A lower bound from an effective Hamiltonian: one N–Cl σ bond and three lone pairs of the cation [NH3+]Cl

The cation ClH₃N⁺ (SMILES [NH3+]Cl). Its heavy atoms lie along y. Bond lengths in Å: N–Cl 1.82. We keep 8 electrons in 5 localized RHF/def2-SVP orbitals, and freeze the other 18. Filled in the mean field: 1 = s(Cl), 2 = σ(N–Cl), 3 = px(Cl), 4 = pz(Cl). Empty: 5 = σ*(N–Cl).
H = Σ h_pq E_pq + ½ Σ (pq|rs) (E_pq E_rs − δ_qr E_ps), where E_pq = a†_p↑ a_q↑ + a†_p↓ a_q↓. It is defined by these rounded integrals, in millihartree, with h_pq = h_qp and (pq|rs) = (qp|rs) = (rs|pq). Any others are small, and are set to zero.
h11 = −4523, h22 = −3916, h33 = −3923, h44 = −3923, h55 = −3504, h12 = −257, h15 = 136, h25 = 448
(11|11) = 603, (11|22) = 384, (11|33) = 538, (11|44) = 538, (11|55) = 450, (22|22) = 625, (22|33) = 388, (22|44) = 388, (22|55) = 534, (33|33) = 543, (33|44) = 482, (33|55) = 424, (44|44) = 543, (44|55) = 424, (55|55) = 519
(12|12) = 30, (13|13) = 116, (14|14) = 116, (15|15) = 70, (23|23) = 16, (24|24) = 16, (25|25) = 154, (34|34) = 30, (35|35) = 23, (45|45) = 23
(11|12) = −8, (11|15) = 26, (11|25) = −115, (22|12) = 45, (22|15) = −74, (22|25) = 79, (33|12) = 15, (33|15) = −14, (33|25) = −94, (44|12) = 15, (44|15) = −14, (44|25) = −94, (55|12) = 21, (55|15) = −36, (55|25) = 24
(12|15) = −43, (12|25) = −10, (13|23) = 13, (13|35) = −17, (14|24) = 13, (14|45) = −17, (15|25) = −13, (23|35) = −17, (24|45) = −17

The aim is a lower bound on the lowest singlet level of one symmetry from a small matrix. The search is for the few configurations that have to be treated exactly. The exact low levels and their states were computed first, by diagonalization. No proof relies on them, but they were used to pose the problem, and help to choose the symmetry, where to start, which bounds to try or keep and when to stop. A ket such as |2u22d⟩ is the normalized, spin-adapted configuration with those occupations n1, n2, …, where u and d are single electrons that raise and lower the running spin by ½ (Condon–Shortley phases, creators in orbital order). Numbers are shown rounded, so 0.00 need not be exactly zero, and bounds are rounded outwards. Any number whose inputs aren't all shown comes from unrounded values, and a list of the lowest or largest may stop within a tie.

Setting up
Every term of H conserves the parity of n3 and of n4. E₁ ≤ E₂ ≤ … are the levels of H on the 8 singlet configurations of 8 electrons with n3 even and n4 even.
Measure energies from ⟨22220|H|22220⟩ = −20032. The mean field of |22220⟩, F_pq = h_pq + Σ_r n_r [(pq|rr) − ½(pr|rq)], has F11 = −1262, F22 = −1033, F33 = −726, F44 = −726, F55 = −110 and F12 = −186, with the rest at most 2 in size.
The lowest diagonal energies:
  |22220⟩ at 0
  ⟨22202|H|22202⟩ = 2F55 − 2F44 + (44|44) + (55|55) − 4(44|55) + 2(45|45) = −2·110 + 2·726 + 543 + 519 − 4·424 + 2·23 = 644 (pz(Cl)² → σ*²)
  ⟨22022|H|22022⟩ = 2F55 − 2F33 + (33|33) + (55|55) − 4(33|55) + 2(35|35) = −2·110 + 2·726 + 543 + 519 − 4·424 + 2·23 = 644 (px(Cl)² → σ*²)
  ⟨2u22d|H|2u22d⟩ = F55 − F22 − (22|55) + 2(25|25) = −110 + 1033 − 534 + 2·154 = 697 (σ → σ*)
  |u222d⟩ at 842

Round 1
Gershgorin's theorem, with positive weights w, comes from a square (w_g c_f ± w_f c_g)² in the amplitudes of each two coupled configurations. Outside a chosen model space, it puts H above the diagonal matrix G_f = H_ff − R_f/w_f, with R_f = Σ |H_fg| w_g over the others outside. If the model space has m configurations, then by min-max level m + 1 is at least the lowest row G_f.
Take |22220⟩ as the model space. Equal weights give:
  |22202⟩: 644 − (116 to |02222⟩ + 30 to |22022⟩ + 24 to |2u22d⟩ + 58 to 3 others) = 416
  |22022⟩: 644 − (116 to |02222⟩ + 30 to |22202⟩ + 24 to |2u22d⟩ + 58 to 3 others) = 416
  |2u22d⟩: 697 − (139 to |u222d⟩ + 81 to |20222⟩ + 61 to |02222⟩ + 98 to 3 others) = 318
  |u222d⟩: 842 − (180 to |ud222⟩ + 139 to |2u22d⟩ + 85 to |02222⟩ + 62 to 3 others) = 376
The other three rows are at least 574. So E₂ ≥ 318. Ten targets for unequal weights were also tried in the fold below, but gain little or nothing. Solving numerically puts the best energy e for the fold below near −36. For comparison, first take e = 0.
Let i and j run over a model space, and on the span of the other configurations let H be at least a diagonal matrix with entries b_f > e. Completing the square in their amplitudes folds them into the effective Hamiltonian M_ij = H_ij − Σ_f H_if H_fj/(b_f − e) (Löwdin's partitioning). As H − e has no more negative eigenvalues than M − e, and M falls as e rises, level k is at least the lesser of e and M's k-th eigenvalue.
Fold into |22220⟩, with b_f = G_f and e = 0. The largest terms:
  |22202⟩: coupling 23; H_ff = 644, b_f − e = 416
  |22022⟩: coupling 23; H_ff = 644, b_f − e = 416
  |20222⟩: coupling 154; H_ff = 1162, b_f − e = 756
  |02222⟩: coupling 70; H_ff = 1766, b_f − e = 1184
Then:
  M11 = 0 − 154²/756 − 70²/1184 − 23²/416 − … = −38.7
So E₁ ≥ −38.7. As e falls from 0, M rises at the rate Σ H_1f²/(b_f − e)² = 0.052 at first, so the two meet below −38.7/1.05 = −36, rounded up.
Fold into |22220⟩, with b_f = G_f and e = −36. The largest terms:
  |22202⟩: coupling 23; H_ff = 644, b_f − e = 452
  |22022⟩: coupling 23; H_ff = 644, b_f − e = 452
  |20222⟩: coupling 154; H_ff = 1162, b_f − e = 792
  |02222⟩: coupling 70; H_ff = 1766, b_f − e = 1220
Then:
  M11 = 0 − 154²/792 − 70²/1220 − 23²/452 − … = −36.9
So E₁ ≥ −36.9.
A configuration with the coupling v to M's eigenvector costs the bound v²/(b_f − e), against a second-order estimate of v²/(H_ff − e). Moving it into the model space should save about the difference, but moving in a low configuration may instead raise every b_f.
Candidates:
  |2u22d⟩: H_ff = 697, v = −2.8, cost 0.023, estimate 0.011
  |20222⟩: H_ff = 1162, v = 154, cost 30, estimate 20
  |u222d⟩: H_ff = 842, v = 2.8, cost 0.019, estimate 0.009
  |02222⟩: H_ff = 1766, v = 70, cost 4.0, estimate 2.7
Moving in each one, with a new scan of the targets for each, but keeping equal weights where they do nearly as well:
  |2u22d⟩, with equal weights: E₁ ≥ −33.89
  |20222⟩, with equal weights: E₁ ≥ −28.64
  |u222d⟩, with equal weights: E₁ ≥ −35.91
  |02222⟩, with equal weights: E₁ ≥ −33.40

Round 2
Take |22220⟩ and |20222⟩ as the model space. Equal weights give:
  |22202⟩: 644 − (116 to |02222⟩ + 30 to |22022⟩ + 24 to |2u22d⟩ + 42 to 2 others) = 432
  |22022⟩: 644 − (116 to |02222⟩ + 30 to |22202⟩ + 24 to |2u22d⟩ + 42 to 2 others) = 432
  |2u22d⟩: 697 − (139 to |u222d⟩ + 61 to |02222⟩ + 50 to |ud222⟩ + 48 to 2 others) = 399
  |u222d⟩: 842 − (180 to |ud222⟩ + 139 to |2u22d⟩ + 85 to |02222⟩ + 48 to 2 others) = 390
The other two rows are at least 823. So E₃ ≥ 390.
Fold into |22220⟩ and |20222⟩, with b_f = G_f and e = −28.64. The largest terms:
  |22202⟩: couplings 23, 16; H_ff = 644, b_f − e = 460
  |22022⟩: couplings 23, 16; H_ff = 644, b_f − e = 460
  |2u22d⟩: couplings −2.8, −81; H_ff = 697, b_f − e = 428
  |ud222⟩: couplings 18, −249; H_ff = 1264, b_f − e = 852
  |02222⟩: couplings 70, 30; H_ff = 1766, b_f − e = 1243
Then:
  M11 = 0 − 70²/1243 − 23²/460 − 23²/460 − … = −6.68
  M22 = 1162 − 249²/852 − 81²/428 − 30²/1243 − … = 1071.77
  M12 = 154 + 18·249/852 − 70·30/1243 − 23·16/460 + … = 155.45
M's lower triangle:
  |22220⟩: −6.68
  |20222⟩: 155.45, 1071.77
Its eigenvalues are −28.64 and 1093.73. So E₁ ≥ −28.64.
The eigenvector for E₁ is (0.99, −0.14). Candidates:
  |22202⟩: H_ff = 644, v = 20.54, cost 0.92, estimate 0.63
  |2u22d⟩: H_ff = 697, v = 8.48, cost 0.17, estimate 0.099
  |ud222⟩: H_ff = 1264, v = 53, cost 3.3, estimate 2.2
  |02222⟩: H_ff = 1766, v = 65, cost 3.4, estimate 2.4
Moving in each one, with a new scan of the targets for each, but keeping equal weights where they do nearly as well:
  |22202⟩, with equal weights: E₁ ≥ −27.62
  |2u22d⟩, with equal weights: E₁ ≥ −28.10
  |ud222⟩, with equal weights: E₁ ≥ −28.20
  |02222⟩, with equal weights: E₁ ≥ −26.78

Round 3
Take |22220⟩, |20222⟩ and |02222⟩ as the model space. Equal weights give:
  |22202⟩: 644 − (30 to |22022⟩ + 24 to |2u22d⟩ + 42 to 2 others) = 548
  |22022⟩: 644 − (30 to |22202⟩ + 24 to |2u22d⟩ + 42 to 2 others) = 548
  |2u22d⟩: 697 − (139 to |u222d⟩ + 50 to |ud222⟩ + 48.1 to 2 others) = 459.9
  |u222d⟩: 842 − (180 to |ud222⟩ + 139 to |2u22d⟩ + 48 to 2 others) = 475
  |ud222⟩: 1264 − (180 to |u222d⟩ + 50 to |2u22d⟩ + 37 to 2 others) = 997
So E₄ ≥ 459.
Fold into |22220⟩, |20222⟩ and |02222⟩, with b_f = G_f and e = −26.78. The largest terms:
  |22202⟩: couplings 23, 16, 116; H_ff = 644, b_f − e = 574
  |22022⟩: couplings 23, 16, 116; H_ff = 644, b_f − e = 574
  |2u22d⟩: couplings −2.8, −81, 61; H_ff = 697, b_f − e = 487
  |u222d⟩: couplings 2.8, 14, −85; H_ff = 842, b_f − e = 502
  |ud222⟩: couplings 18, −249, −174; H_ff = 1264, b_f − e = 1024
Then:
  M11 = 0 − 23²/574 − 23²/574 − 18²/1024 − … = −2.20
  M22 = 1162 − 249²/1024 − 81²/487 − 16²/574 − … = 1086.86
  M33 = 1766 − 174²/1024 − 116²/574 − 116²/574 − … = 1667.64
  M23 = 30 − 249·174/1024 + 81·61/487 − 16·116/574 + … = −6.28
  M13 = 70 − 23·116/574 − 23·116/574 + 18·174/1024 + … = 64.66
M's lower triangle:
  |22220⟩: −2.20
  |20222⟩: 156.64, 1086.86
  |02222⟩: 64.66, −6.28, 1667.64
Its eigenvalues are −26.77, 1108.93 and 1670.14. So E₁ ≥ −26.78.

A trial state for E₁
Let ψ be the normalized lowest state in a trial space of selected configurations, with the mean μ (an upper bound), the residual r = (H − μ)ψ and the variance σ² = |r|². Select |22220⟩, |20222⟩ and |02222⟩. Then μ = −22.47 and σ² = 3770. Here ψ = 0.99|22220⟩ − 0.13|20222⟩ − 0.04|02222⟩.
The largest |r| are 56 on |ud222⟩, 16 on |22202⟩ and 16 on |22022⟩. Add all above 10, and then any whose new residuals are above it, which takes the trial space from three to seven configurations. Then μ = −26.0 and σ² = 27.6.

Result
So E₁ lies in [−26.78, −26], a window of 0.78. Diagonalization gives E₁ = −26.070 and E₂ = 592 (computed).

A second case: 7 electrons in a doublet, with the same Hamiltonian

The aim is a lower bound on the lowest doublet level of one symmetry from a small matrix. The search is for the few configurations that have to be treated exactly. Again the exact levels and states were used to pose the problem, and help to choose the symmetry, where to start, which bounds to try or keep and when to stop.

Setting up
Every term of H conserves the parity of n3 and of n4. E₁ ≤ E₂ ≤ … are the levels of H on the 10 doublet configurations of 7 electrons with n3 even and n4 odd.
Measure energies from ⟨222u0|H|222u0⟩ = −19306. The mean field of |222u0⟩ has F11 = −1742, F22 = −1413, F33 = −1193, F44 = −997.5, F55 = −522.5, F12 = −194.5 and F25 = 83.5, with the rest at most 7.5 in size.
The lowest diagonal energies:
  |222u0⟩ at 0
  ⟨2u2du|H|2u2du⟩ = F55 − F22 − (22|55) + 1.5(24|24) + ½(25|25) = −522.5 + 1413 − 534 + 1.5·16 + ½·154 = 457.5 (σ → σ*)
  ⟨2u2ud|H|2u2ud⟩ = F55 − F22 − (22|55) − ½(24|24) + 1.5(25|25) + (45|45) = −522.5 + 1413 − 534 − ½·16 + 1.5·154 + 23 = 602.5
  ⟨220u2|H|220u2⟩ = 2F55 − 2F33 + (33|33) + (55|55) − 4(33|55) + 2(35|35) = −2·522.5 + 2·1193 + 543 + 519 − 4·424 + 2·23 = 753 (px(Cl)² → σ*²)

Round 1
Take |222u0⟩ as the model space. To reach a target t, start at w = 1 and keep raising each weight to the first whole number above R_f/(H_ff − t).
Take the target t = 240, the best for the fold below of ten that were tried, each raised by bisection as far as limited weights allow. Three rows fall short, needing 409/217.5 = 1.9 for |2u2du⟩, 485/362.5 = 1.3 for |2u2ud⟩ and 637/599.5 = 1.1 for |u22ud⟩. The weights settle at 8 for |2u2du⟩; 6 for |2u2ud⟩; 4 for |u22ud⟩ and |u22du⟩; 3 for |ud2u2⟩; 2 for |220u2⟩, |202u2⟩, |uu2d2⟩ and |022u2⟩. For example:
  |2u2du⟩: 457.5 − (186.5·4 to |u22du⟩ + 113.4·6 to |2u2ud⟩ + 255 to 6 others)/8 = 247
Solving numerically puts the best energy e for the fold below near −91. For comparison, first take e = 0.
Fold into |222u0⟩, with b_f = G_f and e = 0. The largest terms:
  |2u2ud⟩: coupling −92; H_ff = 602.5, b_f − e = 265
  |2u2du⟩: coupling −77; H_ff = 457.5, b_f − e = 247
  |202u2⟩: coupling 154; H_ff = 1097, b_f − e = 461
  |022u2⟩: coupling 70; H_ff = 1901, b_f − e = 955
Then:
  M11 = 0 − 154²/461 − 92²/265 − 77²/247 − … = −116.5
So E₁ ≥ −116.5. As e falls from 0, M rises at the rate Σ H_1f²/(b_f − e)² = 0.35 at first, so the two meet below −116.5/1.35 = −86.
Fold into |222u0⟩, with b_f = G_f and e = −91. The largest terms:
  |2u2ud⟩: coupling −92; H_ff = 602.5, b_f − e = 356
  |2u2du⟩: coupling −77; H_ff = 457.5, b_f − e = 338
  |202u2⟩: coupling 154; H_ff = 1097, b_f − e = 552
  |022u2⟩: coupling 70; H_ff = 1901, b_f − e = 1046
Then:
  M11 = 0 − 154²/552 − 92²/356 − 77²/338 − … = −92.11
So E₁ ≥ −92.2.
Candidates:
  |2u2ud⟩: H_ff = 602.5, v = −92, cost 24, estimate 12
  |2u2du⟩: H_ff = 457.5, v = −77, cost 18, estimate 11
  |202u2⟩: H_ff = 1097, v = 154, cost 43, estimate 20
Moving in each one, with a new scan of the targets for each, but keeping equal weights where they do nearly as well:
  |2u2ud⟩, with equal weights: E₁ ≥ −65.0
  |2u2du⟩, with equal weights: E₁ ≥ −67.5
  |202u2⟩, with t = 260: E₁ ≥ −73.2

Round 2
Take |222u0⟩ and |2u2ud⟩ as the model space. Equal weights give:
  |2u2du⟩: 457.5 − (186.5 to |u22du⟩ + 38 to |uu2d2⟩ + 30.4 to |022u2⟩ + 40.4 to 4 others) = 162
  |220u2⟩: 753 − (116 to |022u2⟩ + 21 to |u22ud⟩ + 18 to |ud2u2⟩ + 40 to 3 others) = 558
  |u22ud⟩: 839.5 − (237 to |ud2u2⟩ + 111 to |uu2d2⟩ + 56.3 to |022u2⟩ + 85 to 4 others) = 350
The other five rows are at least 374. So E₃ ≥ 162.
Fold into |222u0⟩ and |2u2ud⟩, with b_f = G_f and e = −65. The largest terms:
  |2u2du⟩: couplings −77, 113; H_ff = 457.5, b_f − e = 227
  |202u2⟩: couplings 154, −45; H_ff = 1097, b_f − e = 818
  |u22ud⟩: couplings 1.2, 147.5; H_ff = 839.5, b_f − e = 415
  |ud2u2⟩: couplings 18, 55; H_ff = 1299, b_f − e = 440
  |022u2⟩: couplings 70, −53; H_ff = 1901, b_f − e = 1475
Then:
  M11 = 0 − 154²/818 − 77²/227 − 70²/1475 − … = −61.3
  M22 = 602.5 − 113²/227 − 147.5²/415 − 55²/440 − … = 479.5
  M12 = −91.9 + 77·113/227 + 154·45/818 + 70·53/1475 + … = −44.9
M's lower triangle:
  |222u0⟩: −61.3
  |2u2ud⟩: −44.9, 479.5
Its eigenvalues are −65.0 and 483.2. So E₁ ≥ −65.
The eigenvector for E₁ is (1.00, 0.08). Candidates:
  |2u2du⟩: H_ff = 457.5, v = −67.5, cost 20, estimate 8.7
  |202u2⟩: H_ff = 1097, v = 150, cost 27, estimate 19
  |u22du⟩: H_ff = 978.5, v = −24.2, cost 1.3, estimate 0.56
Moving in each one, with a new scan of the targets for each, but keeping equal weights where they do nearly as well:
  |2u2du⟩, with equal weights: E₁ ≥ −53.1
  |202u2⟩, with t = 290: E₁ ≥ −55.6
  |u22du⟩, with equal weights: E₁ ≥ −55.1

Round 3
Take |222u0⟩, |2u2ud⟩ and |2u2du⟩ as the model space. Equal weights give:
  |220u2⟩: 753 − (116 to |022u2⟩ + 21 to |u22ud⟩ + 18 to |ud2u2⟩ + 28 to 2 others) = 570
  |u22ud⟩: 839.5 − (237 to |ud2u2⟩ + 111 to |uu2d2⟩ + 56.3 to |022u2⟩ + 74 to 3 others) = 361
  |ud2u2⟩: 1299 − (261 to |202u2⟩ + 237 to |u22ud⟩ + 186 to |022u2⟩ + 225 to 3 others) = 390
The other four rows are at least 579. So E₄ ≥ 361.
Fold into |222u0⟩, |2u2ud⟩ and |2u2du⟩, with b_f = G_f and e = −53.1. The largest terms:
  |202u2⟩: couplings 154, −45, −2.1; H_ff = 1097, b_f − e = 808
  |u22ud⟩: couplings 1.2, 147.5, −11; H_ff = 839.5, b_f − e = 414
  |u22du⟩: couplings −23, −11, 186.5; H_ff = 978.5, b_f − e = 632
  |ud2u2⟩: couplings 18, 55, 15; H_ff = 1299, b_f − e = 443
  |022u2⟩: couplings 70, −53, −30; H_ff = 1901, b_f − e = 1493
Then:
  M11 = 0 − 154²/808 − 70²/1493 − 23²/632 − … = −35.1
  M22 = 602.5 − 147.5²/414 − 55²/443 − 45²/808 − … = 536.3
  M33 = 457.5 − 186.5²/632 − 38²/1032 − 30²/1493 − … = 399.4
  M12 = −91.9 + 154·45/808 + 70·53/1493 − 18·55/443 + … = −83.1
  M13 = −77.1 + 23·186.5/632 + 70·30/1493 − 18·15/443 + … = −68.5
M's lower triangle:
  |222u0⟩: −35.1
  |2u2ud⟩: −83.1, 536.3
  |2u2du⟩: −68.5, 118.7, 399.4
Its eigenvalues are −53.1, 331.6 and 622.1. So E₁ ≥ −53.1.

A trial state for E₁
Select |222u0⟩, |2u2ud⟩ and |2u2du⟩. Then μ = −21.47 and σ² = 26100. Here ψ = 0.98|222u0⟩ + 0.13|2u2du⟩ + 0.12|2u2ud⟩.
The largest |r| are 146 on |202u2⟩, 59 on |022u2⟩ and 27 on |ud2u2⟩. Add all above 50, and then any whose new residuals are above it, which takes the trial space from three to six configurations. Then μ = −45.08 and σ² = 269.

Result
So E₁ lies in [−53.1, −45], a window of 8.1. Diagonalization gives E₁ = −45.39 and E₂ = 322 (computed).